Zero-point energy of ⁷⁴Ge¹²⁷I from local energies

The ²Π state of ⁷⁴Ge¹²⁷I, not rotating and with electron spin ignored, is modelled in cm⁻¹ on the whole line by

H = −0.6099 d²/dx² + V, V = 22070y² + 600y³ + 1800y⁴, y = 1 − e⁻ˣ < 1.

Here x = 1.3(r − 2.556) for a bond length r in Å, and the reduced mass 46.712 u gives the kinetic coefficient K = 0.6099. V was fitted to B3LYP/def2-TZVPP energies from 2.33 to 2.88 Å (rms error 0.6 cm⁻¹ about its unrounded minimum) and made to keep a single well outside that range; the rounded numbers define H.

Enclose the lowest eigenvalue E₀, and test the spectroscopic formulas for ⁷⁴Ge¹²⁷I against it. All claims are about this model, not about experiment.

Bounds, including any figure marked "at least", are rounded outwards (lower ones down, upper ones up). Slacks and percentages come from the printed numbers.

Expanding, V = 22070(x² − 0.9728x³ + 0.6241x⁴ + …). Perturbation theory then gives levels Y₀₀ + ωₑ(v + ½) − ωₑxₑ(v + ½)², with ωₑ = 2√(0.6099·22070) = 232.0387295, ωₑxₑ = 0.5112599 and Dunham's constant Y₀₀ = 0.0164823.

A Morse curve D(y − η)² has levels (2v + 1)√(KD)(1 − η) − K(v + ½)². With D = 22031 and η = −4.2×10⁻⁵, V minus that curve is about −3.886×10⁻⁵ − 1.851y + 39y² + 600y³ + 1800y⁴, which is at least −0.018 (lowest at y = 0.017). So

E₀ ≥ √(0.6099·22031)·1.000042 − 0.6099/4 − 0.018 ≥ 115.75.

For A = d/dx + W(y), H = K A†A + U with U = V − KW² + K(1 − y)dW/dy, so E₀ ≥ min U. A linear W repeats the Morse comparison. A term wy² in W would cancel the 600y³ at w ≈ 2.59, and keeps U bounded below for |w| < √(1800/0.6099) = 54.3. Take

W = −0.4864 + 190.26y + 2.6y²,
U ≈ 115.8953 + 0.0152y − 9.318y² − 3.406y³ + 1796y⁴.

U has minima 115.8829 at y = −0.051 and 115.8835 at y = 0.051, so E₀ ≥ 115.882. That removes 84% of the Morse bound's slack. It is still 0.026 under the best upper bound below, 115.9079499. In an uncertified grid solution the discarded K⟨A†A⟩ accounts for 1.5×10⁻⁵ cm⁻¹, and the rest is the mean of U above the bound.

From above, take φ = exp(−189.82x − 190.3e⁻ˣ). Integrating by parts, 380.6⟨yⁿ⁺¹⟩ = (0.96 − n)⟨yⁿ⟩ + n⟨yⁿ⁻¹⟩, so ⟨y⟩ = 0.002522, ⟨y²⟩ = 0.00262716528, ⟨y³⟩ = 6.0757×10⁻⁶ and ⟨y⁴⟩ = 2.06755×10⁻⁵. The kinetic energy is 0.6099·189.82/2, and

E₀ ≤ ⟨H⟩ ≈ 57.8856090 + 57.9815378 + 0.0036454 + 0.0372159, at most 115.908009.

The local energy Hφ/φ ≈ 115.923 − 4.643y − 16.97y² + 600y³ + 1800y⁴ has variance σ² = 0.038646. Also V ≥ 22000y², which puts E₁ above 346.1. Temple's inequality, E₀ ≥ ⟨H⟩ − σ²/(E₁ − ⟨H⟩), then lowers ⟨H⟩ by 0.038646/(346.1 − 115.908009) ≈ 0.0001679, to E₀ ≥ 115.907840.

Now multiply φ by a polynomial F(y). Any positive ψ gives Barta's bound E₀ ≥ min Hψ/ψ, which is the factorization with W = −ψ′/ψ; a linear program chooses F for it. Temple's bound uses the F of lowest energy (Ritz's). Each slack is the distance below 115.9079499, relative to the anharmonic shift |E₀ − ωₑ/2| = 0.111.

degree ≤ | Barta | slack | Temple | slack | Ritz (upper) | time
0 | 113.66 | 2030% | 115.907840 | 0.099% | 115.908009 | 200 ms
2 | 115.77 | 124% | 115.90783 | 0.11% | 115.908007 | 400 ms
4 | 115.874 | 31% | 115.9079495 | 0.00036% | 115.9079500 | 400 ms
6 | 115.90705 | 0.81% | 115.9079498 | 9.0×10⁻⁵% | 115.9079499 | 600 ms
8 | 115.907938 | 0.011% | 115.9079498 | 9.0×10⁻⁵% | 115.9079499 | 1.2 s

Barta's certificate for degree ≤ 6 is F = 1 + 0.00664y + 0.01355y² − 0.84y³ − 2.587y⁴ − 1.788y⁵ + 4.44y⁶. Its local energy dips to 115.907083 at y = −0.099, 115.907062 at y = −0.006, 115.907052 at y = 0.079, 430 at y = 0.852 and 2404 at y = 0.963, while φ has an rms width of 0.051 in y. Sturm's theorem shows that neither F nor (H − 115.90705)(Fφ)/φ has a root with y ≤ 1.

Barta's bound passes Temple's for φ alone at degree 8. For ⁷⁴Ge¹²⁷I the best enclosure is 115.9079498 ≤ E₀ ≤ 115.9079499 cm⁻¹. Hence ωₑ/2 = 116.019 is too high by at least 0.11, ωₑ/2 − ωₑxₑ/4 = 115.8915 is too low by at least 0.016 and ωₑ/2 − ωₑxₑ/4 + Y₀₀ = 115.9080321 is too high by at least 8.2×10⁻⁵.

Gaps and ratios use the printed bounds unless stated. Intermediate decimals and uncertified values are each rounded from full precision. The final lower bound is the table's at degree 6, and the worked certificates are lower rungs.